Stability against breakup of a biexciton with hole masses 10 and 1 and electron mass 2

Four point charges move in continuous three-dimensional space, with H = Σ pᵢ²/2mᵢ + Σᵢ<ⱼ qᵢqⱼ/rᵢⱼ and ħ = 1. Particles 1 to 4 have charges +1, −1, −1, +1 and masses 10, 2, 2, 1. E is the bottom of the spectrum, at zero total momentum, with identical particles symmetric in space. Labels such as 12 name groups of particles. Is there a bound state, and by how much?

All bounds are rounded outwards (lower ones down, upper ones up), with T and the required −V rounded up. Percentages come from the printed numbers and, except the first trial function's, are rounded down.

By the HVZ theorem the continuum starts at the lowest breakup into two fragments. A trial energy proves binding only against lower bounds on those. A fragment with no attraction counts as 0, and a pair with attraction −g/r and ν = 1/mᵢ + 1/mⱼ has −g²/(2ν). Triples are bounded below by a verified local energy (Barta) or by their pairs. Upper bounds come from Gaussians or from their own breakups. Rounded outwards:
12, 13: g = 1, ν = 0.6, energy [−0.83334, −0.83333]
24, 34: g = 1, ν = 1.5, energy [−0.33334, −0.33333]
123: [−0.87788, −0.87298], at least 4.7% below its pair 12
124, 134: [−0.83475, −0.83333], not shown to be below its pair 12
234: [−0.35441, −0.35268], at least 5.8% below its pair 24

The breakups, up to symmetry, are:
fragments | their charges | energy
12 + 34 | 0, 0 | [−1.16668, −1.16666]
123 + 4 | −1, +1 | [−0.87788, −0.87298]
124 + 3 | +1, −1 | [−0.83475, −0.83333]
234 + 1 | −1, +1 | [−0.35441, −0.35268]
14 + 23 | +2, −2 | 0
The lowest is 12 + 34.

A first trial function is exp(−Σ aᵢⱼrᵢⱼ²), with a₁₂ = a₁₃ = 0.34, a₂₄ = a₃₄ = 0.054 and the rest zero. Its kinetic energy is (3/2)Σaν ≈ (3/2)(2 × 0.34 × 0.6 + 2 × 0.054 × 1.5) ≈ 0.855. Each ⟨1/r⟩ is √(8/(πΩ)), where Ω is the pair's resistance in a network of conductances aᵢⱼ: Ω₁₂ = Ω₁₃ = 2.740, Ω₁₄ = 10.73, Ω₂₃ = 5.076, Ω₂₄ = Ω₃₄ = 10.53. The potential energy is −2 × 0.9640 + 0.4872 + 0.7083 − 2 × 0.4918 ≈ −1.716. The total, about −0.861, is 26% short of −1.16668.

Sums of such Gaussians, symmetrized and with every aᵢⱼ locally optimized as a random search adds terms, under a growing cap on their widths, give in ball arithmetic the upper bounds U. Margins are relative, and rounded down.
Gaussians | U | margin below −1.16668 | seconds
1 | −1.010 | −13.5% | 0.02
3 | −1.146 | −1.78% | 0.05
8 | −1.190 | 1.99% | 0.2
20 | −1.20877 | 3.60% | 0.7
60 | −1.21261 | 3.93% | 1.9
200 | −1.21290 | 3.96% | 10

U first passes −1.16668 with eight Gaussians. The system is bound, by at least 0.0462. A separate splitting of H into triples gives E ≥ −1.3693, so the binding energy is at most 0.203.

In the last trial state (⟨1/r⟩ is rounded so as to raise the energy, and ⟨r⟩ is uncertified):
pairs | qᵢqⱼ | ⟨1/r⟩ | ⟨r⟩ | ⟨r⟩ of the pair alone
12, 13 | −1 | 1.1662 | 1.54 | 0.900
14 | +1 | 0.46786 | 2.82 | –
23 | +1 | 0.56241 | 2.39 | –
24, 34 | −1 | 0.56180 | 2.60 | 2.25
Its potential energy is thus V ≤ −2.4257, and its kinetic energy is found to be T ≤ 1.5187/m₁ + 0.83264/m₂ + 0.83264/m₃ + 0.22841/m₄. For other masses the same state, best dilated, gives E ≤ −V²/(4T). That proves binding if it's below each breakup whose fragments don't have opposite charges, since a 1/r tail binds any that do. For example:
change | T | E ≤ | those breakups ≥ | verdict
m₁ × 0.8 | 1.2509 | −1.1759 | −1.1334 (12 + 34) | bound
m₁ × 1.25 | 1.1826 | −1.2438 | −1.1955 (12 + 34) | bound
m₂ × 0.8 | 1.3170 | −1.1169 | −1.1411 (13 + 24) | undecided
m₂ × 1.25 | 1.1297 | −1.3021 | −1.3334 (12 + 34) | undecided
m₄ × 0.8 | 1.2701 | −1.1581 | −1.1191 (12 + 34) | bound
m₄ × 1.25 | 1.1673 | −1.2601 | −1.2180 (12 + 34) | bound
m₂ and m₃ × 0.8 | 1.4211 | −1.0351 | −0.9974 (12 + 34) | bound
m₂ and m₃ × 1.25 | 1.0464 | −1.4057 | −1.3572 (12 + 34) | bound
At the original masses it's enough that −V ≥ 2.3793 > √(4 × 1.2130 × 1.16668). The repulsions add up to at most 1.031 and can only raise thresholds, so they could all be 4.5% stronger.

Suppose that only one level of the trial state's symmetry lay below ρ = −1.16668, which isn't proved. With the state's variance of 0.0357 and ρ − U ≥ 0.0462, Temple's inequality would give E ≥ −1.2129001 − 0.0357/0.0462 ≥ −1.986, no better than −1.3693. A further calculation, which weights the residual by the inverse kinetic energy (Lehmann and Goerisch), would give −1.213532. Without the hypothesis, this shows only that some level lies between that value and ρ.